Zero-point isotope shift between ¹³⁰Te¹H⁺ and ¹³⁰Te²H⁺

The ³Σ⁻ state of ¹³⁰Te¹H⁺, not rotating and with electron spin ignored, is modelled in cm⁻¹ on the whole line by

H = −43.151 d²/dx² + V, V = 25660y² + 1400y³ + 600y⁴ − 700y⁵, y = 1 − e⁻ˣ < 1.

Here x = 1.6(r − 1.673) for a bond length r in Å, and the reduced mass 1.0001 u gives the kinetic coefficient K = 43.151. V was fitted to CCSD(T)/def2-TZVPP energies from 1.35 to 2.35 Å (rms error 5 cm⁻¹ about its unrounded minimum) and made to keep a single well outside that range; the rounded numbers define H.

For ¹³⁰Te²H⁺ (reduced mass 1.9834 u) V is the same and K = 21.758. With E(K) the lowest eigenvalue, bound Δ = E(43.151) − E(21.758), and the rms spread of r in ¹³⁰Te¹H⁺. All claims are about this model, not about experiment.

Bounds, including derived ones and any figure marked "at least", are rounded outwards (lower ones down, upper ones up). Percentages of Δ come from the printed bounds, and ⟨V⟩ is the printed upper bound less the kinetic energy.

Sturm's theorem gives V ≥ 25275(y + 0.00101)² − 1.44, a Morse curve, so at each K used below

E(K) ≥ 1.00101√(25275K) − K/4 − 1.44.

This is 1033.16 for ¹³⁰Te¹H⁺ and 735.44 for ¹³⁰Te²H⁺. The state exp(−px − be⁻ˣ) has kinetic energy Kp/2. For ¹³⁰Te¹H⁺, p = 23.94 and b = 24.4 give 516.5175 and ⟨V⟩ ≈ 526.2575, so E ≤ 1042.7750, with energy variance 71.31. For ¹³⁰Te²H⁺, p = 33.94 and b = 34.4 give 369.2333 and ⟨V⟩ ≈ 373.1814, so E ≤ 742.4147, with energy variance 31.57. From V ≥ 25400(y + 0.003)² − 13, the next levels are at least 3040 and 2174. Temple's inequality subtracts 71.31/1997.2 and 31.57/1431.6, leaving the lower bounds 1042.7392 and 742.3925.

Subtracting gives 290 ≤ Δ ≤ 308 with the Morse bound. But H is linear in K, so E(K) is concave, and the slope Δ/21.393 lies between those of chords reaching a distance h further out on either side, to fictitious masses. Errors in E are then multiplied by 21.393/h, while curvature costs more as h grows. With h = 10, the Morse formula gives E(53.151) ≥ 1145.49 and E(11.758) ≥ 541.31, so

(1145.49 − 1042.775)/10 ≤ Δ/21.393 ≤ (742.4147 − 541.31)/10, or 219 ≤ Δ ≤ 431.

The table repeats this with three grades of bound on E, each also calculated at the fictitious masses. The last multiplies the trial state by a sextic in y (4 ms per mass), which gives [1042.763224, 1042.763226] and [742.407686, 742.407687] for the two real ones.

Δ from | Morse | Temple | Temple, 7 functions
subtraction | [290, 308] | [300.324, 300.383] | [300.355537, 300.355540]
h = 10 | [219, 431] | [242, 419] | [242, 419]
h = 3 | [180, 423] | [251, 377] | [251, 377]
h = 0.9 | [23, 530] | [253, 367] | [254, 367]
h = 0.2 | [−775, 1107] | [251, 366] | [255, 364]
h = 0.04 | [−4891, 4089] | [236, 374] | [256, 363]

With the Morse bound, subtraction (6.0% of Δ) beats the best chords (71%, at h = 10). With Temple's, subtraction (0.020% of Δ) beats the best chords (38%, at h = 0.9). With 7 functions, subtraction (1.0×10⁻⁶% of Δ) beats the best chords (36%, at h = 0.04). The table's best ends give 300.355537 ≤ Δ ≤ 300.355540 cm⁻¹. The harmonic rule √25660·(√43.151 − √21.758) = 305.060 is too high by at least 4.7; less the Morse term 21.393/4 it is 299.712, too low by at least 0.64.

The slope dE/dK is ⟨−d²/dx²⟩. Chords to K = 43.151 ± 0.04, with 11 functions, put it between 11.9701 and 11.9759, so Heisenberg's inequality gives Var x ≥ 1/(4·11.9759). In the other direction, the sum rule Σₙ(Eₙ − E₀)|x₀ₙ|² = 43.151 gives Var x ≤ 43.151/(E₁ − E₀). From V ≥ 25600(y + 0.005)² − 39, E₂ ≥ 4972, and Lehmann's method with 10 functions proves E₁ − E₀ ≥ 2027.39. Dividing by the scale 1.6 Å⁻¹, the rms spread of r in ¹³⁰Te¹H⁺ lies in [9.030, 9.119] pm. A grid solution has 9.074 pm, with 1.9% of the sum rule beyond n = 1 (both uncertified). The harmonic value 8.9495 pm is too low by at least 0.080 pm.

Gaps and ratios use the printed bounds unless stated. Intermediate decimals and uncertified values are each rounded from full precision.